Two electrons in CH₄⁸⁺, with neighbouring nuclei 0.6 bohr apart

Nuclei of charges 6, 1, 1, 1 and 1 are fixed at the apex and then round the base of a square pyramid with all edges 0.6 bohr. In atomic units and in the continuum, an electron has h = −∇²/2 − Σ Zₖ/rₖ. Bound the lowest level E of H = h₁ + h₂ + 1/r₁₂.

Final and intermediate bounds are rounded outwards (lower ones down, upper ones up). Gaps come from the printed bounds.

1. The united atom. Sharing the kinetic energy and the repulsion as 3/5, 1/10, 1/10, 1/10, 1/10 makes H an average of ions of charge 10. Their bare ground state has ⟨r₁₂⟩ = 7/32, so Bazley's projection gives E ≥ −100 + min(32/7, 75/2) = −668/7 ≥ −95.43.

2. The two lowest levels e₁ and e₂ of h. With K = (κ² − ∇²)/2, each 1/rₖ is K/κ on e^(−κrₖ) and at most K/(2κ) on its K-orthogonal complement (Coulomb Sturmians). In K's inner product their normalized overlap is S = (1 + κd)e^(−κd) at distance d. So h's nth level is at least −κ²/2 if Σ Zₖ + λₙ ≤ 2κ, where λₙ is the nth largest eigenvalue of SₖₗZₗ.
At κ = 8.01, S is at most 0.0475 (d = 0.6) and 0.0088 (d = 0.6√2), and λ₁ is at most the largest row sum with the weights 1, 0.058, 0.058, 0.058, 0.058:
nucleus 1: 6 + 0.232·0.0475 ≤ 6.012
nuclei 2, 3, 4 and 5: 1 + (6.116·0.0475 + 0.058·0.0088)/0.058 ≤ 6.018
As 10 + 6.018 ≤ 2·8.01, e₁ ≥ −8.01²/2 ≥ −32.09.
At κ = 5.68, S, rounded up by less than 0.001, is 0.146 and 0.047, and by interlacing λ₂ is at most the largest absolute row sum after removing nucleus 1:
nuclei 2, 3, 4 and 5: 1 + 2·0.146 + 0.047 = 1.339
As 10 + 1.339 ≤ 2·5.68, e₂ ≥ −16.14. Without repulsion, E ≥ −2·32.09 = −64.18.

3. Projecting on the unknown orbital. With Δ = e₂ − e₁, the dipole sum rule limits each coordinate's variance in h's ground state to 1/(2Δ), so ⟨r₁₂⟩ ≤ √(3/Δ) for two electrons in it. Bazley's bound 2e₁ + min(√(Δ/3), Δ) rises with both levels, so their lower bounds may stand in.
E ≥ −2·32.09 + min(√(15.95/3), 15.95) ≥ −61.88.

4. A trial state. Put both electrons in e^(−s) at nucleus 1, with s = 5.7r. Its kinetic energy is (1/2)·5.7², its self-repulsion is (5/8)·5.7, and its potential is 5.7·v(s), with v = 1/s − (1/s + 1)e^(−2s).
Charge 6 at the centre: v = 1.
Charge 4 at distance 0.6: s = 3.42 and v ≥ 0.29101.
So E ≤ 5.7² − 11.4·(6 + 4·0.29101) + (5/8)·5.7 ≤ −45.61.

Result: −61.88 ≤ E ≤ −45.61. Relative to the trial state's total binding, 45.61, the gaps are 109% (united atom), 40.7% (no repulsion) and 35.7% (sum rule). A Gaussian basis gives e₁ ≈ −24.74 and e₂ ≈ −11.54 (uncertified), with which step 3 would give −47.38.

Second case. Nuclei of charges 6, 1, 1, 1 and 1 are fixed at the apex and then round the base of a square pyramid with all edges 0.8 bohr.

1. The united atom. As in the last case.

2. The two lowest levels e₁ and e₂ of h.
At κ = 8.01, S is at most 0.0123 (d = 0.8) and 0.0012 (d = 0.8√2), and λ₁ is at most the largest row sum with the weights 1, 0.015, 0.015, 0.015, 0.015:
nucleus 1: 6 + 0.06·0.0123 ≤ 6.001
nuclei 2, 3, 4 and 5: 1 + (6.03·0.0123 + 0.015·0.0012)/0.015 ≤ 5.946
As 10 + 6.001 ≤ 2·8.01, e₁ ≥ −8.01²/2 ≥ −32.09.
At κ = 5.58, S, rounded up by less than 0.001, is 0.063 and 0.014, and by interlacing λ₂ is at most the largest absolute row sum after removing nucleus 1:
nuclei 2, 3, 4 and 5: 1 + 2·0.063 + 0.014 = 1.14
As 10 + 1.14 ≤ 2·5.58, e₂ ≥ −15.57. Without repulsion, E ≥ −2·32.09 = −64.18.

3. Projecting on the unknown orbital.
E ≥ −2·32.09 + min(√(16.52/3), 16.52) ≥ −61.84.

4. A trial state. Put both electrons in e^(−s) at nucleus 1, with s = 5.7r. Its kinetic energy is (1/2)·5.7², its self-repulsion is (5/8)·5.7, and its potential is 5.7·v(s), with v = 1/s − (1/s + 1)e^(−2s).
Charge 6 at the centre: v = 1.
Charge 4 at distance 0.8: s = 4.56 and v ≥ 0.21916.
So E ≤ 5.7² − 11.4·(6 + 4·0.21916) + (5/8)·5.7 ≤ −42.34.

Result: −61.84 ≤ E ≤ −42.34. Relative to the trial state's total binding, 42.34, the gaps are 125% (united atom), 51.6% (no repulsion) and 46.1% (sum rule). A Gaussian basis gives e₁ ≈ −23.03 and e₂ ≈ −10.53 (uncertified), with which step 3 would give −44.02.

Third case. Nuclei of charges 6, 1, 1, 1 and 1 are fixed at the apex and then round the base of a square pyramid with all edges 1.4 bohr.

1. The united atom. As in the last case.

2. The two lowest levels e₁ and e₂ of h.
At κ = 8.01, S is at most 0.0002 (d = 1.4) and 0.0001 (d = 1.4√2), and λ₁ is at most the largest row sum with the weights 1, 0.01, 0.01, 0.01, 0.01:
nucleus 1: 6 + 0.04·0.0002 ≤ 6.001
nuclei 2, 3, 4 and 5: 1 + (6.02·0.0002 + 0.01·0.0001)/0.01 ≤ 1.121
As 10 + 6.001 ≤ 2·8.01, e₁ ≥ −8.01²/2 ≥ −32.09.
At κ = 5.51, S, rounded up by less than 0.001, is 0.004 and 0.001, and by interlacing λ₂ is at most the largest absolute row sum after removing nucleus 1:
nuclei 2, 3, 4 and 5: 1 + 2·0.004 + 0.001 = 1.009
As 10 + 1.009 ≤ 2·5.51, e₂ ≥ −15.19. Without repulsion, E ≥ −2·32.09 = −64.18.

3. Projecting on the unknown orbital.
E ≥ −2·32.09 + min(√(16.9/3), 16.9) ≥ −61.81.

4. A trial state. Put both electrons in e^(−s) at nucleus 1, with s = 5.7r. Its kinetic energy is (1/2)·5.7², its self-repulsion is (5/8)·5.7, and its potential is 5.7·v(s), with v = 1/s − (1/s + 1)e^(−2s).
Charge 6 at the centre: v = 1.
Charge 4 at distance 1.4: s = 7.98 and v ≥ 0.12531.
So E ≤ 5.7² − 11.4·(6 + 4·0.12531) + (5/8)·5.7 ≤ −38.06.

Result: −61.81 ≤ E ≤ −38.06. Relative to the trial state's total binding, 38.06, the gaps are 151% (united atom), 68.6% (no repulsion) and 62.4% (sum rule). A Gaussian basis gives e₁ ≈ −20.86 and e₂ ≈ −8.15 (uncertified), with which step 3 would give −39.66.